Periodic minorants for the fluxonium potential φ² − 16 cos φ

A Josephson junction shunted by an inductor, at zero flux, has H = 4n² + V in units of its charging energy, with V = φ² − 16 cos φ. Here n = −i d/dφ, and φ runs over the whole line. Bound the two lowest levels, E₀ and E₁.

Bounds, including those on π² and E₁ − E₀, are rounded outwards (lower ones down, upper ones up). Gaps come from the printed numbers.

Replacing the cosine by −16 leaves an oscillator of frequency 4, so E₀ ≥ −14.00 and E₁ ≥ −10.00. To do better, take a whole number M, put z = cos(φ/M), and keep the first J of the positive terms in φ² = M²[2(1 − z) + (1/3)(1 − z)² + (4/45)(1 − z)³ + …], for |φ| ≤ πM. Neumann cuts at ±πM only lower the levels, so in each parity the lesser of the inner level and the least V outside is a lower bound. With M = 2, V > 23.2 outside, as π² > 9.8, and J = 1 gives V ≥ −32z² − 8z + 24 inside. The inner problem's lowest even and odd states ψ have the sign of a factor G, so μₜ = ∫zᵗGψ dφ are moments of a positive measure (Handy and Bessis). Write (H − E)Gh(z) = GR, with primes for d/dz. Then ∫GRψ dφ = 0 is their recursion.
For E₀, with G = 1 and μ₀ = 1:
  R = (z² − 1)h″ + zh′ + (−32z² − 8z + 24 − E)h
  −32μₜ₊₂ − 8μₜ₊₁ + [(t² + 24) − E]μₜ − t(t − 1)μₜ₋₂ = 0
  μ₂ = (24 − E − 8μ₁)/32
  μ₃ = (−24 + E + 108μ₁ − 4Eμ₁)/128
  μ₄ = (656 − 54E + E² − 440μ₁ + 16Eμ₁)/1024
At E = −10.8,
  h = z⁴ − 2z³ + 1.7z² − 0.72z + 0.15
  h′ = 4z³ − 6z² + 3.4z − 0.72
  h″ = 12z² − 12z + 3.4
  R = −32z⁶ + 56z⁵ + 12.4z⁴ − 78.16z³ + 54.92z² − 14.976z + 1.82
R is positive for −1 < z < 1. As h > 0 too, the local energy E + R/h exceeds E, and E₀ > −10.8 (Barta).
For E₁, with G = sin(φ/4) and μ₀ = 1:
  R = (z² − 1)h″ + (2z + 1)h′ + (−32z² − 8z + 24.25 − E)h
  −32μₜ₊₂ − 8μₜ₊₁ + [0.25(4t² + 4t + 97) − E]μₜ + tμₜ₋₁ − t(t − 1)μₜ₋₂ = 0
  μ₂ = (97 − 4E − 32μ₁)/128
  μ₃ = (−81 + 4E + 452μ₁ − 16Eμ₁)/512
  μ₄ = (11361 − 904E + 16E² − 6464μ₁ + 256Eμ₁)/16384
At E = 0,
  h = z⁶ − 0.7z⁴ + 0.3z³ + 0.5z² − 0.27z + 0.087
  h′ = 6z⁵ − 2.8z³ + 0.9z² + z − 0.27
  h″ = 30z⁴ − 8.4z² + 1.8z + 1
  R = −32z⁸ − 8z⁷ + 88.65z⁶ + 2z⁵ − 79.375z⁴ + 12.715z³ + 23.801z² − 8.5835z + 0.83975
R is positive for −1 < z < 1, with minimum 0.020 at z ≈ 0.754. Also h > 0, so E₁ > 0.

The table has the best bounds found for other M and J too, each with an exactly checked h. Diagonalization guides the choice of M, E and the highest moment, and the times leave out the lower orders run first. The gap is from E₀'s lower bound to its best upper bound, which is given below, relative to E₁ − E₀ ≈ 11.0.

M | J | highest moment in either parity | E₀ ≥ | E₁ ≥ | gap | seconds
2 | 1 | 16 | −10.2382 | 0.762 | 7.6×10⁻⁴ | 0.3
2 | 2 | 16 | −10.23031 | 0.8062 | 4.7×10⁻⁵ | 0.3
3 | 1 | 20 | −10.2336 | 0.788 | 3.5×10⁻⁴ | 0.4
3 | 3 | 24 | −10.2297934 | 0.810642 | 4.8×10⁻⁷ | 0.6
4 | 4 | 32 | −10.229788204 | 0.81070526 | 4.7×10⁻⁹ | 1
5 | 8 | 40 | −10.2297921 | 0.81070582 | 3.6×10⁻⁷ | 3

For M = 3 and J = 3 the potential is −64.8z³ + 5.4z² + 21.6z + 21.8. Moments up to z⁴, z⁸, z¹², z¹⁶, z²⁰ and z²⁴ give E₀ ≥ −15.8, −10.73, −10.254, −10.23047, −10.229806 and −10.2297934.

From above, a Gaussian of variance v, and φ times it, have the energies
  1/v + v − 16 exp(−0.5v)
  3/v + 3v − 16(1 − v) exp(−0.5v)

oscillator states of each parity | v | E₀ ≤ | E₁ ≤
1 | 0.3 | −10.137 | 1.27
4 | 0.3 | −10.229729 | 0.8121
12 | 0.5 | −10.229788152 | 0.81070624
45 | 0.4 | −10.229788152 | 0.81070624

So the best bounds put the transition energy E₁ − E₀ in [11.040493972, 11.040494444].